A ladder of bounds on the lowest ¹Σg⁺, ³Σu⁺ and ¹Σu⁺ levels of Ne₂¹⁸⁺ at R = 1.25 bohr

Two electrons move in the continuum around fixed nuclei: Ne(1) and Ne(2) are a distance R apart, where R = 1.25. In atomic units Ĥ = h₁ + h₂ + 1/r₁₂, with h = −∇²/2 − 10/r_Ne(1) − 10/r_Ne(2). Energies omit the nuclear repulsion, 100/1.25 = 80. The point group is D∞h, of whose rotations about the z axis only multiples of 45° are used to sort the states. In each of the sectors ¹Σg⁺ (totally symmetric), ³Σu⁺ (transforming like z) and ¹Σu⁺, the levels are E₀ ≤ E₁ ≤ …, with each multiplet counted once. Enclose E₀.

Bounds are rounded outwards (lower ones and ρ down, upper ones up). Percentage gaps come from the printed numbers.

The simplest bound unites the centres. With the hydrogen-like g_A = −∇²/2 − 20/r_A, h = (1/2)g_Ne(1) + (1/2)g_Ne(2), so dropping the repulsion and filling each g's shells gives at least −400 for singlets (1s²) and −250 for triplets (1s 2s). The states of h below −12.8 are counted by the eigenvalues above 1 of its Birman–Schwinger kernel. Expanding that in 1300 Sturmians, with a bound on the rest, shows that eigenvalue number 16 is at most 0.954, so there are only 15: 4×σg + 3×σu + 2×πu + πg + δg. Gaussian orbitals |i⟩ approximate those, and πu + 2×σg + πg + 2×σu more allow for correlation. Bounds on their residuals prove h ≥ Σ eᵢ|i⟩⟨i| − 12.8(1 − P), where P projects on all 23. These are the main ones used below, with their radius about the centre of charge and their e:

orbital | √⟨r²⟩ | e
1σg | 0.646 | −58.015
1σu | 0.646 | −58.008
2σg | 0.503 | −24.312
2σu | 0.63 | −19.269
3σg | 1.0 | −19.054

¹Σg⁺ has 6·7/2 (σg⊗σg) + 5·6/2 (σu⊗σu) + 3·4/2 (πu⊗πu) + 2·3/2 (πg⊗πg) + 1·2/2 (δg⊗δg) = 46 configurations. ³Σu⁺ has 6·5 (σg⊗σu) + 3·2 (πu⊗πg) = 36 configurations. ¹Σu⁺ has 6·5 (σg⊗σu) + 3·2 (πu⊗πg) = 36 configurations. Without repulsion a configuration has its bare energy, the sum of its e. A state with an electron outside P is only known to lie above −58.015 − 12.8 = −70.815, a ceiling on every bound from these orbitals. Bazley's projection restores part of the repulsion: by Cauchy–Schwarz, 1/r₁₂ is at least the operator that is (Q r₁₂ Q)⁻¹ on a set Q of configurations and 0 elsewhere, so that replacement lowers every level.

Alone in Q, a configuration is lifted by 1/⟨r₁₂⟩, which is less than its true ⟨1/r₁₂⟩, while the others stay at their bare energies. The lowest few are:

sector | configuration | bare | ⟨r₁₂⟩ | bare + 1/⟨r₁₂⟩ | ⟨1/r₁₂⟩
¹Σg⁺ | (1σg)² | −58.015 − 58.015 = −116.030 | 0.7395 | −114.68 | 3.52
¹Σg⁺ | (1σu)² | −58.008 − 58.008 = −116.016 | 0.7396 | −114.66 | 3.53
¹Σg⁺ | 1σg 2σg | −58.015 − 24.312 = −82.327 | 0.7569 | −81.01 | 1.75
¹Σg⁺ | 1σu 2σu | −58.008 − 19.269 = −77.277 | 0.8004 | −76.03 | 1.96
³Σu⁺ | 1σg 1σu | −58.015 − 58.008 = −116.023 | 1.260 | −115.23 | 0.804
³Σu⁺ | 1σu 2σg | −58.008 − 24.312 = −82.320 | 0.7664 | −81.02 | 1.58
³Σu⁺ | 1σg 2σu | −58.015 − 19.269 = −77.284 | 0.8142 | −76.06 | 1.67
³Σu⁺ | 1σu 3σg | −58.008 − 19.054 = −77.062 | 1.061 | −76.12 | 1.38
¹Σu⁺ | 1σg 1σu | −58.015 − 58.008 = −116.023 | 0.2189 | −111.45 | 6.25
¹Σu⁺ | 1σu 2σg | −58.008 − 24.312 = −82.320 | 0.7564 | −81.00 | 1.74
¹Σu⁺ | 1σg 2σu | −58.015 − 19.269 = −77.284 | 0.7995 | −76.03 | 1.96
¹Σu⁺ | 1σu 3σg | −58.008 − 19.054 = −77.062 | 1.053 | −76.11 | 1.59

With Q made of all configurations of the lowest orbitals (7.9 s in all), each sector's first two levels are bounded as follows:

orbitals | size of Q in ¹Σg⁺ | E₀ ≥ | E₁ ≥ | size of Q in ³Σu⁺ | E₀ ≥ | E₁ ≥ | size of Q in ¹Σu⁺ | E₀ ≥ | E₁ ≥
1 | 1 | −116.016 | −114.678 | 0 | −116.023 | −82.320 | 0 | −116.023 | −82.320
2 | 2 | −115.230 | −111.455 | 1 | −115.230 | −82.320 | 1 | −111.455 | −82.320
3 | 4 | −115.228 | −111.427 | 2 | −115.228 | −81.012 | 2 | −111.428 | −80.989
5 | 5 | −115.228 | −111.425 | 2 | −115.228 | −81.012 | 2 | −111.428 | −80.989
8 | 8 | −115.226 | −111.362 | 5 | −115.226 | −80.904 | 5 | −111.363 | −80.856
15 | 21 | −115.224 | −111.274 | 14 | −115.224 | −80.882 | 14 | −111.275 | −80.837
20 | 31 | −115.221 | −111.134 | 21 | −115.221 | −80.875 | 21 | −111.140 | −80.826
23 | 46 | −115.220 | −110.643 | 36 | −115.220 | −80.840 | 36 | −110.643 | −80.763

For a normalized ψ of K symmetrized correlated Gaussians, λ = ⟨Ĥ⟩ is an upper bound and r = (Ĥ − λ)ψ is the residual. If λ < ρ ≤ E₁, then (Ĥ − E₀)(Ĥ − ρ) ≥ 0, which gives Temple's E₀ ≥ λ − ‖r‖²/(ρ − λ). Even with half its kinetic energy, h is certified to stay above −132. So with T the electrons' kinetic energy and any s > 0, Ĥ + c ≥ (T + s)/2 for c = 264 + s/2. Dividing the product by Ĥ + c discounts the residual's short wavelengths, and gives the weighted bound E₀ ≥ λ − μ(ρ + c)/(ρ − λ) for a certified μ ≥ 2⟨r|(T + s)⁻¹|r⟩. Both norms are rounded up far enough to cover the rounding of λ.

¹Σg⁺ has ρ = −110.65, s = 50 and c = 289:

K | λ | ‖r‖² | μ | Temple's bound | weighted bound | seconds
1 | −105.717 | 6200 | 18.0 | no bound | no bound | 0.05
2 | −113.066 | 5400 | 4.82 | −2348.2 | −468.881 | 0.09
4 | −114.733 | 3600 | 1.15 | −996.5 | −164.967 | 0.2
8 | −115.188 | 1150 | 0.0705 | −368.7 | −117.959 | 0.3
16 | −115.2140 | 486 | 0.00397 | −221.7 | −115.3692 | 0.8
32 | −115.21542 | 124 | 0.000128 | −142.4 | −115.22043 | 1.8
64 | −115.215475 | 62.9 | 8.38×10⁻⁶ | −129.0 | −115.215803 | 4.7

In the last row ρ − λ = 4.565475, so the weighted bound subtracts 8.38×10⁻⁶·178.35/4.565475 ≤ 0.000328.

³Σu⁺ has ρ = −80.84, s = 100 and c = 314:

K | λ | ‖r‖² | μ | Temple's bound | weighted bound | seconds
1 | −105.717 | 6200 | 15.0 | −355.0 | −246.305 | 0.05
2 | −113.066 | 5400 | 4.33 | −280.7 | −144.395 | 0.08
4 | −114.733 | 3600 | 1.07 | −221.0 | −122.094 | 0.2
8 | −115.188 | 1150 | 0.0660 | −148.7 | −115.637 | 0.3
16 | −115.2140 | 486 | 0.00374 | −129.4 | −115.2394 | 0.8
32 | −115.215418 | 126 | 0.000117 | −118.89 | −115.216212 | 1.8
64 | −115.2154638 | 59.5 | 5.97×10⁻⁶ | −116.95 | −115.2155043 | 4.8

In the last row ρ − λ = 34.3754638, so the weighted bound subtracts 5.97×10⁻⁶·233.16/34.3754638 ≤ 0.0000405.

¹Σu⁺ has ρ = −80.77, s = 100 and c = 314:

K | λ | ‖r‖² | μ | Temple's bound | weighted bound | seconds
1 | −100.761 | 5790 | 14.4 | −390.4 | −268.763 | 0.05
2 | −107.812 | 5070 | 4.18 | −295.3 | −143.864 | 0.08
4 | −109.432 | 3440 | 1.08 | −229.5 | −118.221 | 0.2
8 | −109.894 | 1130 | 0.0812 | −148.7 | −110.545 | 0.3
16 | −109.9262 | 484 | 0.00628 | −126.6 | −109.9765 | 0.8
32 | −109.92900 | 165 | 0.000420 | −115.59 | −109.93236 | 1.8
64 | −109.929172 | 64.3 | 1.93×10⁻⁵ | −112.14 | −109.929327 | 4.6

In the last row ρ − λ = 29.159172, so the weighted bound subtracts 1.93×10⁻⁵·233.23/29.159172 ≤ 0.000155.

Here are the lower bounds together. In brackets is each one's gap to the best upper bound, relative to the ionization energy (the ion's ground energy, from a separate trial function, less this level's upper bound: −58.013 + 115.215 = 57.202 for ¹Σg⁺, −58.013 + 115.215 = 57.202 for ³Σu⁺, −58.013 + 109.929 = 51.916 for ¹Σu⁺).

method | ¹Σg⁺ | ³Σu⁺ | ¹Σu⁺
united centres | −400 (498%) | −250 (236%) | −400 (559%)
bare | −116.030 (1.4%) | −116.023 (1.4%) | −116.023 (12%)
Bazley, one configuration | −116.016 (1.4%) | −115.230 (0.025%) | −111.455 (2.9%)
Bazley, 23 orbitals | −115.220 (0.0079%) | −115.220 (0.0079%) | −110.643 (1.4%)
Temple | −129.0 (24%) | −116.95 (3.0%) | −112.14 (4.3%)
weighted | −115.215803 (0.00057%) | −115.2155043 (0.000071%) | −109.929327 (0.00030%)
E₀ ∈ | [−115.215803, −115.215475] | [−115.2155043, −115.2154638] | [−109.929327, −109.929172]

³Σu⁺ − ¹Σg⁺ is in [−0.0000293, 0.0003392], so their order is undecided. ¹Σu⁺ − ¹Σg⁺ is in [5.286148, 5.286631], and the first row whose bound on ¹Σu⁺ proves that order is "Bazley, one configuration". Adding 80 for the centres puts ¹Σg⁺ above −35.216, at least 64.784 above separated ground-state Ne⁹⁺ + Ne⁹⁺ (−50 − 50 = −100). Adding 80 for the centres puts ³Σu⁺ above −35.216, at least 64.784 above separated ground-state Ne⁹⁺ + Ne⁹⁺. The lowest triplet is ³Σu⁺, as the same methods give ³Σg⁺ ≥ −80.851, ³Πu ≥ −77.809, ³Πg ≥ −77.800 and at least −70.815 in every other sector. The last trial functions have these means, which are not bounds (Σ runs over the electrons, and equivalent centres are averaged):

state | kinetic energy | r₁₂ | 1/r₁₂ | Σ1/r_Ne(1)
¹Σg⁺ | 99.952 | 1.26 | 0.803 | 10.799
³Σu⁺ | 99.952 | 1.26 | 0.803 | 10.799
¹Σu⁺ | 93.837 | 0.230 | 5.934 | 10.485